Handy–Bessis bounds for a linear rotor in the potential 8 cos²θ − 15 cos³θ + 6 cos⁴θ, with M = 1

A linear rigid rotor at an angle θ to a field has H = J² + V, with V = 8 cos²θ − 15 cos³θ + 6 cos⁴θ, in units of its rotational constant. Its angular momentum about the field is M = 1, and J is not truncated. Bound the lowest level of this sector, E₀.

Bounds, including derived ones, are rounded outwards (lower ones down, upper ones up). Widths and widening factors come from the printed numbers.

Let z = cos θ, with a prime for d/dz. The lowest state has no node, so μₜ = ∫zᵗ Gψ dz, with G = (1 − z²)^(1/2), are the moments of a positive measure. For a test function Gh, (H − E)Gh = GR with
  R = (z² − 1)h″ + 4zh′ + (6z⁴ − 15z³ + 8z² + 2 − E)h.
At E = E₀, ∫GRψ dz = 0. Taking h = zᵗ gives
  6μₜ₊₄ − 15μₜ₊₃ + 8μₜ₊₂ + [(t + 1)(t + 2) − E]μₜ − t(t − 1)μₜ₋₂ = 0
With μ₀ = 1, in terms of E, μ₁, μ₂ and μ₃,
  μ₄ = (−2 + E − 8μ₂ + 15μ₃)/6
  μ₅ = (−10 + 5E − 12μ₁ + 2Eμ₁ − 40μ₂ + 59μ₃)/12
  μ₆ = (−94 + 59E − 180μ₁ + 30Eμ₁ − 616μ₂ + 12Eμ₂ + 645μ₃)/72
  μ₇ = (−310 + 215E − 564μ₁ + 118Eμ₁ − 2440μ₂ + 60Eμ₂ + 1801μ₃ + 24Eμ₃)/144

Their Hankel matrix must be positive, also when weighted by 1 − z². For instance,
  μ₂μ₄ − μ₃² = (−2μ₂ + Eμ₂ − 8μ₂² + 15μ₂μ₃ − 6μ₃²)/6 ≥ 0
Where that fails, some h has R > 0, which the integral above forbids at E₀. At E = 1.6,
  h = z² + 400z + 700
  h′ = 2z + 400
  h″ = 2
  R = 6z⁶ + 2385z⁵ − 1792z⁴ − 7300z³ + 5610.4z² + 1760z + 278
R is positive for −1 < z < 1, with minimum 160 at z ≈ −0.127. As h > 0 too, the local energy E + R/h exceeds E, and E₀ > 1.6 (Barta).
At E = 2.97,
  h = z⁶ − 30z⁵ + 48z⁴ + 45z³ − 79.2z² + 94.9z + 161.6
  h′ = 6z⁵ − 150z⁴ + 192z³ + 135z² − 158.4z + 94.9
  h″ = 30z⁴ − 600z³ + 576z² + 270z − 158.4
  R = 6z¹⁰ − 195z⁹ + 746z⁸ − 690z⁷ − 713.17z⁶ + 946.5z⁵ + 179.94z⁴ − 298.45z³ + 1.624z² + 17.547z + 1.648
R is positive for −1 < z < 1, with minimum 0.056 at z ≈ −0.138. Also h > 0, so E₀ > 2.97.
At E = 3.8,
  h = z² − 10z − 10.8
  h′ = 2z − 10
  h″ = 2
  R = 6z⁶ − 75z⁵ + 93.2z⁴ + 82z³ − 78.2z² − 22z + 17.44
R is positive for −1 < z < 1, with minimum 0.21 at z ≈ 0.568. Here h changes sign at z ≈ −0.983. Kept only where h < 0, so that hR < 0, the test function is a trial state of energy below E, so E₀ < 3.8.
At E = 3.04,
  h = z⁶ + 100z⁵ − 160z⁴ − 160z³ + 290z² − 350z − 570
  h′ = 6z⁵ + 500z⁴ − 640z³ − 480z² + 580z − 350
  h″ = 30z⁴ + 2000z³ − 1920z² − 960z + 580
  R = 6z¹⁰ + 585z⁹ − 2452z⁸ + 2240z⁷ + 2912.96z⁶ − 3834z⁵ − 193.6z⁴ + 1036.4z³ − 41.6z² − 76z + 12.8
R is positive for −1 < z < 1, with minimum 2.9 at z ≈ 0.198. Here h < 0, so the local energy E + R/h is below E, and E₀ < 3.04.
The table has the best bounds found as more moments are used, each with an exactly checked h. Diagonalization guides the search for E. The interval's width is relative to the first excitation energy in this sector, E₁ − E₀ ≈ 5.71.

moments up to | matrix size | E₀ | width | seconds
z⁴ | 3 | [0.9, 31.1] | 5.3 | 0.03
z⁶ | 4 | [2.0, 3.6] | 0.28 | 0.03
z⁸ | 5 | [2.80, 3.21] | 0.072 | 0.04
z¹⁰ | 6 | [2.978, 3.024] | 0.0081 | 0.06
z¹² | 7 | [2.9942, 2.9958] | 2.8×10⁻⁴ | 0.08
z¹⁴ | 8 | [2.99496, 2.99539] | 7.5×10⁻⁵ | 0.07
z¹⁶ | 9 | [2.995164, 2.995193] | 5.1×10⁻⁶ | 0.1
z²⁰ | 11 | [2.99517649, 2.99517660] | 1.9×10⁻⁸ | 0.1

With moments up to z⁸: leaving out the matrix weighted by 1 − z² widens the interval to [2.80, 3.43], by a factor of 1.5.

Perturbation theory about the free rotor multiplies its lowest state by 1 + h₁ + h₂ + …, with
  h₁ = (525z − 444z² + 350z³ − 90z⁴)/420
  h₂ = (−301974750z + 291764574z² − 291060000z³ + 281085825z⁴ − 178031700z⁵ + 80649100z⁶ − 23908500z⁷ + 2976750z⁸)/203742000
Its partial sums, of the terms as rounded, compare with the best bounds on E₀ as follows.

order | energy term | sum | (sum − nearer bound)/(E₁ − E₀)
0 and 1 | 144/35 ≈ 4.11 | 4.11 | 0.20
2 | ≈ −2.86 | 1.25 | −0.31
3 | ≈ 4.12 | 5.37 | 0.42
4 | ≈ −4.84 | 0.53 | −0.43
5 | ≈ 3.57 | 4.10 | 0.19
6 | ≈ 1.43 | 5.53 | 0.44

Let E* be the lowest level for M = 2. With test functions (1 − z²) h,
  R = (z² − 1)h″ + 6zh′ + (6z⁴ − 15z³ + 8z² + 6 − E)h
  6μₜ₊₄ − 15μₜ₊₃ + 8μₜ₊₂ + [(t + 2)(t + 3) − E]μₜ − t(t − 1)μₜ₋₂ = 0
  μ₄ = (−6 + E − 8μ₂ + 15μ₃)/6
  μ₅ = (−30 + 5E − 24μ₁ + 2Eμ₁ − 40μ₂ + 59μ₃)/12
  μ₆ = (−330 + 59E − 360μ₁ + 30Eμ₁ − 712μ₂ + 12Eμ₂ + 645μ₃)/72
At E = 6.7,
  h = z⁴ + z³ − 2z² + 1.8z + 5
  h′ = 4z³ + 3z² − 4z + 1.8
  h″ = 12z² + 6z − 4
  R = 6z⁸ − 9z⁷ − 19z⁶ + 48.8z⁵ + 22.3z⁴ − 37.3z³ + 1.4z² + 3.54z + 0.5
R is positive for −1 < z < 1, with minimum 0.13 at z ≈ −0.161. Also h > 0, so E* > 6.7.
At E = 7.16,
  h = −z⁴ − 60z³ + 100z² − 100z − 220
  h′ = −4z³ − 180z² + 200z − 100
  h″ = −12z² − 360z + 200
  R = −6z⁸ − 345z⁷ + 1492z⁶ − 2580z⁵ + 945.16z⁴ + 1129.6z³ − 464z² − 124z + 55.2
R is positive for −1 < z < 1, with minimum 6.3 at z ≈ 0.368. Here h changes sign at z ≈ −0.914, so E* < 7.16.
Moments up to z²⁰ put E* in [6.93576173, 6.93576177], and E* − E₀ in [3.94058513, 3.94058528].